From DQ towards DQG, one inequality at a time: triplet CuF₆³⁻, (6e, 5o)

The model geometry, chosen for the triplet, is Oh, with these bond lengths in Å: each Cu–F 1.88. H is the Coulomb Hamiltonian of 6 electrons in the 5 natural orbitals of a ³Ag CASSCF/def2-SVP solution, with 40 inner orbitals (10 ag, 3 b₁g, 3 b₂g, 3 b₃g, 7 b₁u, 7 b₂u, 7 b₃u) kept full. This finite model is defined by its integrals in double precision, and its lower bounds say nothing about the continuum.

Orbitals (D2h labels; main atomic weights; outer means beyond the valence shells):
1 (ag): σ(Cu–F); F1/F2/F4/F5 2p 84%, Cu 3d 16%
2 (ag): σ(Cu–F3, Cu–F6); F3/F6 2p 62%, F1/F2/F4/F5 2p 20%
3 (ag): σ*(Cu–F); Cu 3d 82%, F1/F2/F4/F5 2p 15%
4 (ag): σ*(Cu–F3, Cu–F6); Cu 3d 80%, F3/F6 2p 11%
5 (ag): outer Cu d

The determinant Φ with occupations |22110⟩ and unpaired spins up lies at −2234.4644 hartree. E is H's lowest triplet eigenvalue, in millihartree (mEh) from there, and −E will be called the correlation energy. Starting from the DQ lower bound, how much does each short violated inequality of type G buy?

Energy bounds are rounded outwards (lower ones down, upper ones up). The gaps and percentages that follow come from the printed numbers.

⟨H⟩ is linear in the one- and two-electron density matrices (the moments), so its minimum under conditions that every state obeys is a lower bound, here certified in interval arithmetic. The minimizing moments are called the optimum. With annihilators a, occupations n = a†a and their total N, ⟨B†B⟩ ≥ 0 for any linear combination B of monomials aa (D), a†a† (Q) or a†a (G). With S_z = S = 1, the sum rules are ⟨X(N↑ − 4)⟩ = ⟨X(N↓ − 2)⟩ = ⟨XS₊⟩ = 0 for X = 1 or a†a.

Full CI (45 ³Ag functions) gives a state Ψ with the leading weights |22110⟩ 0.994, |11220⟩ 0.0025, |21111⟩ 0.0022, |12201⟩ 0.00063 and occupations 1.997, 1.995, 1.003, 1.002, 0.003. Ψ proves E ≤ −9.9053 and is numerically exact, so a lower bound's gap to that is its own slack. DQ gives E ≥ −17.54, a gap of 77% of the correlation energy, and DQG gives E ≥ −9.9294 (0.24%, in 0.2 s). Each step below finds a few monomials that expose a violation in the last optimum, imposes the condition on all their combinations (a small block of its matrix), and minimizes again. Progress is given as a share of the way from DQ to DQG. Moments are uncertified, and those of the DQ optimum include the occupations 1.994, 1.991, 1.006, 1.001, 0.008.

Step 1. The optimum violates G on orbitals 1 [σ(Cu–F)], 2 [σ(Cu–F3, Cu–F6)], 3 [σ*(Cu–F)], 4 [σ*(Cu–F3, Cu–F6)] and 5 [outer Cu d]. Take B₁ = a†₄↓a₂↓, B₂ = a†₁↓a₃↓ and B₃ = a†₄↑a₅↑.
rounded mean of | Ψ | DQ
B₁†B₁ = n₂↓(1−n₄↓) = n₂↓ − n₂↓n₄↓ | 0.9955 | 0.9923
B₂†B₂ = (1−n₁↓)n₃↓ = n₃↓ − n₁↓n₃↓ | 0.0032 | 0.0058
B₃†B₃ = (1−n₄↑)n₅↑ = n₅↑ − n₄↑n₅↑ | 0.0021 | 0.0052
B₁†B₂ = a†₂↓a₄↓a†₁↓a₃↓ = a†₁↓a†₂↓a₄↓a₃↓ | 0.0498 | 0.0721
B₁†B₃ = a†₂↓a₄↓a†₄↑a₅↑ = a†₂↓a†₄↑a₅↑a₄↓ | 0.0368 | 0.0711
B₂†B₃ = a†₃↓a₁↓a†₄↑a₅↑ = a†₃↓a†₄↑a₅↑a₁↓ | 0.0018 | −0.0002
For B = B₁ − 5B₂ − 5B₃, the last column gives ⟨B†B⟩ = 0.9923 + 25×0.0058 + 25×0.0052 − 10×0.0721 − 10×0.0711 − 50×0.0002 = −0.1747, against 0.3520 in Ψ. Then E ≥ −14.74, up by 2.80, and 37% of the way.

Step 2. The optimum violates G on orbitals 1 [σ(Cu–F)], 2 [σ(Cu–F3, Cu–F6)], 3 [σ*(Cu–F)], 4 [σ*(Cu–F3, Cu–F6)] and 5 [outer Cu d]. Take B₁ = a†₃↓a₁↓, B₂ = a†₂↓a₄↓ and B₃ = a†₄↑a₅↑.
rounded mean of | Ψ | after step 1
B₁†B₁ = n₁↓(1−n₃↓) = n₁↓ − n₁↓n₃↓ | 0.997 | 0.991
B₂†B₂ = (1−n₂↓)n₄↓ = n₄↓ − n₂↓n₄↓ | 0.004 | 0.005
B₃†B₃ = (1−n₄↑)n₅↑ = n₅↑ − n₄↑n₅↑ | 0.002 | 0.004
B₁†B₂ = a†₁↓a₃↓a†₂↓a₄↓ = a†₁↓a†₂↓a₄↓a₃↓ | 0.050 | 0.067
B₁†B₃ = a†₁↓a₃↓a†₄↑a₅↑ = a†₁↓a†₄↑a₅↑a₃↓ | −0.025 | −0.066
B₂†B₃ = a†₄↓a₂↓a†₄↑a₅↑ = −a†₄↑a†₄↓a₅↑a₂↓ | −0.001 | 0.001
For B = B₁ − 6B₂ + 6B₃, the last column gives ⟨B†B⟩ = 0.991 + 36×0.005 + 36×0.004 − 12×0.067 − 12×0.066 − 72×0.001 = −0.353, against 0.385 in Ψ. Then E ≥ −13.48, up by 1.26, and 53% of the way.

Step 3. The optimum violates G on orbitals 1 [σ(Cu–F)], 2 [σ(Cu–F3, Cu–F6)], 3 [σ*(Cu–F)], 4 [σ*(Cu–F3, Cu–F6)] and 5 [outer Cu d]. Take B₁ = a†₅↑a₄↑, B₂ = a†₂↓a₄↓ and B₃ = a†₁↓a₃↓.
rounded mean of | Ψ | after step 2
B₁†B₁ = n₄↑(1−n₅↑) = n₄↑ − n₄↑n₅↑ | 0.9974 | 0.9950
B₂†B₂ = (1−n₂↓)n₄↓ = n₄↓ − n₂↓n₄↓ | 0.0039 | 0.0049
B₃†B₃ = (1−n₁↓)n₃↓ = n₃↓ − n₁↓n₃↓ | 0.0032 | 0.0049
B₁†B₂ = a†₄↑a₅↑a†₂↓a₄↓ = a†₂↓a†₄↑a₅↑a₄↓ | 0.0368 | 0.0579
B₁†B₃ = a†₄↑a₅↑a†₁↓a₃↓ = a†₁↓a†₄↑a₅↑a₃↓ | −0.0251 | −0.0560
B₂†B₃ = a†₄↓a₂↓a†₁↓a₃↓ = −a†₁↓a†₄↓a₃↓a₂↓ | −0.0009 | 0.0029
For B = B₁ − 6B₂ + 6B₃, the last column gives ⟨B†B⟩ = 0.9950 + 36×0.0049 + 36×0.0049 − 12×0.0579 − 12×0.0560 − 72×0.0029 = −0.2278, against 0.5750 in Ψ. Then E ≥ −13.42, up by 0.06, and 54% of the way.

Step 4. The optimum violates G on orbitals 1 [σ(Cu–F)], 2 [σ(Cu–F3, Cu–F6)], 3 [σ*(Cu–F)], 4 [σ*(Cu–F3, Cu–F6)] and 5 [outer Cu d]. Take B₁ = a†₃↓a₁↓, B₂ = a†₄↓a₂↓ and B₃ = a†₄↑a₅↑.
rounded mean of | Ψ | after step 3
B₁†B₁ = n₁↓(1−n₃↓) = n₁↓ − n₁↓n₃↓ | 0.9968 | 0.9950
B₂†B₂ = n₂↓(1−n₄↓) = n₂↓ − n₂↓n₄↓ | 0.9955 | 0.9939
B₃†B₃ = (1−n₄↑)n₅↑ = n₅↑ − n₄↑n₅↑ | 0.0021 | 0.0039
B₁†B₂ = a†₁↓a₃↓a†₄↓a₂↓ = −a†₁↓a†₄↓a₃↓a₂↓ | −0.0009 | −0.0013
B₁†B₃ = a†₁↓a₃↓a†₄↑a₅↑ = a†₁↓a†₄↑a₅↑a₃↓ | −0.0251 | −0.0550
B₂†B₃ = a†₂↓a₄↓a†₄↑a₅↑ = a†₂↓a†₄↑a₅↑a₄↓ | 0.0368 | 0.0571
For B = B₁ − B₂ + 13B₃, the last column gives ⟨B†B⟩ = 0.9950 + 0.9939 + 169×0.0039 + 2×0.0013 − 26×0.0550 − 26×0.0571 = −0.2640, against 0.7396 in Ψ. Then E ≥ −12.22, up by 1.20, and 70% of the way.

Step 5. The optimum violates G on orbitals 1 [σ(Cu–F)], 2 [σ(Cu–F3, Cu–F6)], 3 [σ*(Cu–F)], 4 [σ*(Cu–F3, Cu–F6)] and 5 [outer Cu d]. Take B₁ = a†₄↓a₁↓, B₂ = a†₂↓a₃↓ and B₃ = a†₃↑a₅↑.
rounded mean of | Ψ | after step 4
B₁†B₁ = n₁↓(1−n₄↓) = n₁↓ − n₁↓n₄↓ | 0.99540 | 0.99225
B₂†B₂ = (1−n₂↓)n₃↓ = n₃↓ − n₂↓n₃↓ | 0.00259 | 0.00373
B₃†B₃ = (1−n₃↑)n₅↑ = n₅↑ − n₃↑n₅↑ | 0.00002 | 0.00007
B₁†B₂ = a†₁↓a₄↓a†₂↓a₃↓ = −a†₁↓a†₂↓a₄↓a₃↓ | −0.04984 | −0.05991
B₁†B₃ = a†₁↓a₄↓a†₃↑a₅↑ = a†₁↓a†₃↑a₅↑a₄↓ | −0.00285 | −0.01252
B₂†B₃ = a†₃↓a₂↓a†₃↑a₅↑ = −a†₃↑a†₃↓a₅↑a₂↓ | 0.00014 | 0.00008
For B = B₁ + 10B₂ + 12B₃, the last column gives ⟨B†B⟩ = 0.99225 + 100×0.00373 + 144×0.00007 − 20×0.05991 − 24×0.01252 + 240×0.00008 = −0.10415, against 0.22568 in Ψ. Then E ≥ −12.19, up by 0.03, and 70% of the way.

Step 6. The optimum violates G on orbitals 1 [σ(Cu–F)] and 5 [outer Cu d]. Take B₁ = a†₁↓a₅↓ and B₂ = a†₁↑a₅↑.
rounded mean of | Ψ | after step 5
B₁†B₁ = (1−n₁↓)n₅↓ = n₅↓ − n₁↓n₅↓ | 0.00003 | 0.00011
B₂†B₂ = (1−n₁↑)n₅↑ = n₅↑ − n₁↑n₅↑ | 0.00000 | 0.00008
B₁†B₂ = a†₅↓a₁↓a†₁↑a₅↑ = −a†₁↑a†₅↓a₅↑a₁↓ | 0.00000 | −0.00035
In the last column the cross term's size exceeds the Cauchy–Schwarz limit √(0.00011×0.00008) = 0.00009. For B = B₁ + B₂, ⟨B†B⟩ = 0.00011 + 0.00008 − 2×0.00035 = −0.00051, against 0.00003 in Ψ. Then E ≥ −12.11, up by 0.08, and 71% of the way.

Step 7. The optimum violates G on orbitals 2 [σ(Cu–F3, Cu–F6)] and 5 [outer Cu d]. Take B₁ = a†₂↑a₂↓ and B₂ = a†₅↑a₅↓.
rounded mean of | Ψ | after step 6
B₁†B₁ = (1−n₂↑)n₂↓ = n₂↓ − n₂↑n₂↓ | 0.00041 | 0.00054
B₂†B₂ = (1−n₅↑)n₅↓ = n₅↓ − n₅↑n₅↓ | 0.00043 | 0.00052
B₁†B₂ = a†₂↓a₂↑a†₅↑a₅↓ = a†₂↓a†₅↑a₅↓a₂↑ | 0.00042 | 0.00069
For B = B₁ − B₂, the last column gives ⟨B†B⟩ = 0.00054 + 0.00052 − 2×0.00069 = −0.00032, against 0.00000 in Ψ. Then E ≥ −12.07, up by 0.04, and 72% of the way.

Step 8. The optimum violates G on orbitals 2 [σ(Cu–F3, Cu–F6)], 3 [σ*(Cu–F)] and 5 [outer Cu d]. Take B₁ = a†₅↑a₂↓, B₂ = a†₅↑a₅↓ and B₃ = a†₃↑a₃↓.
rounded mean of | Ψ | after step 7
B₁†B₁ = n₂↓(1−n₅↑) = n₂↓ − n₂↓n₅↑ | 0.99445 | 0.99305
B₂†B₂ = (1−n₅↑)n₅↓ = n₅↓ − n₅↑n₅↓ | 0.00043 | 0.00060
B₃†B₃ = (1−n₃↑)n₃↓ = n₃↓ − n₃↑n₃↓ | 0.00001 | 0.00000
B₁†B₂ = (1 − n₅↑)a†₂↓a₅↓ | 0.02014 | 0.02567
B₁†B₃ = a†₂↓a₅↑a†₃↑a₃↓ = −a†₂↓a†₃↑a₅↑a₃↓ | −0.00347 | −0.00484
B₂†B₃ = a†₅↓a₅↑a†₃↑a₃↓ = a†₃↑a†₅↓a₅↑a₃↓ | −0.00007 | 0.00012
For B = B₁ − 23B₂ + 21B₃, the last column gives ⟨B†B⟩ = 0.99305 + 529×0.00060 + 441×0.00000 − 46×0.02567 − 42×0.00484 − 966×0.00012 = −0.18957, against 0.22177 in Ψ. Then E ≥ −11.99, up by 0.08, and 73% of the way.

Step 9. The optimum violates G on orbitals 1 [σ(Cu–F)], 2 [σ(Cu–F3, Cu–F6)], 3 [σ*(Cu–F)], 4 [σ*(Cu–F3, Cu–F6)] and 5 [outer Cu d]. Take B₁ = a†₅↑a₄↑, B₂ = a†₃↓a₁↓ and B₃ = a†₂↓a₄↓.
rounded mean of | Ψ | after step 8
B₁†B₁ = n₄↑(1−n₅↑) = n₄↑ − n₄↑n₅↑ | 0.9974 | 0.9957
B₂†B₂ = n₁↓(1−n₃↓) = n₁↓ − n₁↓n₃↓ | 0.9968 | 0.9948
B₃†B₃ = (1−n₂↓)n₄↓ = n₄↓ − n₂↓n₄↓ | 0.0039 | 0.0051
B₁†B₂ = a†₄↑a₅↑a†₃↓a₁↓ = a†₃↓a†₄↑a₅↑a₁↓ | 0.0018 | 0.0012
B₁†B₃ = a†₄↑a₅↑a†₂↓a₄↓ = a†₂↓a†₄↑a₅↑a₄↓ | 0.0368 | 0.0452
B₂†B₃ = a†₁↓a₃↓a†₂↓a₄↓ = a†₁↓a†₂↓a₄↓a₃↓ | 0.0498 | 0.0587
For B = B₁ + B₂ − 18B₃, the last column gives ⟨B†B⟩ = 0.9957 + 0.9948 + 324×0.0051 + 2×0.0012 − 36×0.0452 − 36×0.0587 = −0.0951, against 0.1438 in Ψ. Then E ≥ −11.98, up by 0.01, and 73% of the way.

Step 10. The optimum violates G on orbitals 1 [σ(Cu–F)], 2 [σ(Cu–F3, Cu–F6)], 3 [σ*(Cu–F)] and 4 [σ*(Cu–F3, Cu–F6)]. Take B₁ = a†₄↑a₂↓ and B₂ = a†₃↑a₁↓.
rounded mean of | Ψ | after step 9
B₁†B₁ = n₂↓(1−n₄↑) = n₂↓ − n₂↓n₄↑ | 0.00063 | 0.00015
B₂†B₂ = n₁↓(1−n₃↑) = n₁↓ − n₁↓n₃↑ | 0.00001 | −0.00004
B₁†B₂ = a†₂↓a₄↑a†₃↑a₁↓ = −a†₂↓a†₃↑a₄↑a₁↓ | 0.00009 | 0.00026
The last column's −0.00004 for B₂ is already impossible, and the cross term makes it worse. For B = B₁ − B₂, ⟨B†B⟩ = 0.00015 − 0.00004 − 2×0.00026 = −0.00041, against 0.00046 in Ψ. Then E ≥ −11.97, up by 0.01, and 73% of the way.

Some later steps, taken in the same way:
step | type | the block's lowest eigenvalue | E ≥ | of the way | gap over −E
15 | G | −0.00018 | −11.84 | 75% | 20%
20 | G | −0.00012 | −11.76 | 76% | 19%
30 | G | −0.000054 | −11.72 | 76% | 18%
40 | G | −0.000038 | −11.68 | 77% | 18%

At step 10, withdrawing the block of step 1, 2, 3, 4, 5, 6, 7, 8, 9 or 10 would cost 1.11, 0.58, under 0.01, 1.36, 0.02, 0.11, 0.04, 0.09, 0.01 or 0.01 mEh. After step 40, the whole matrix still has an eigenvalue of −0.0041 in G.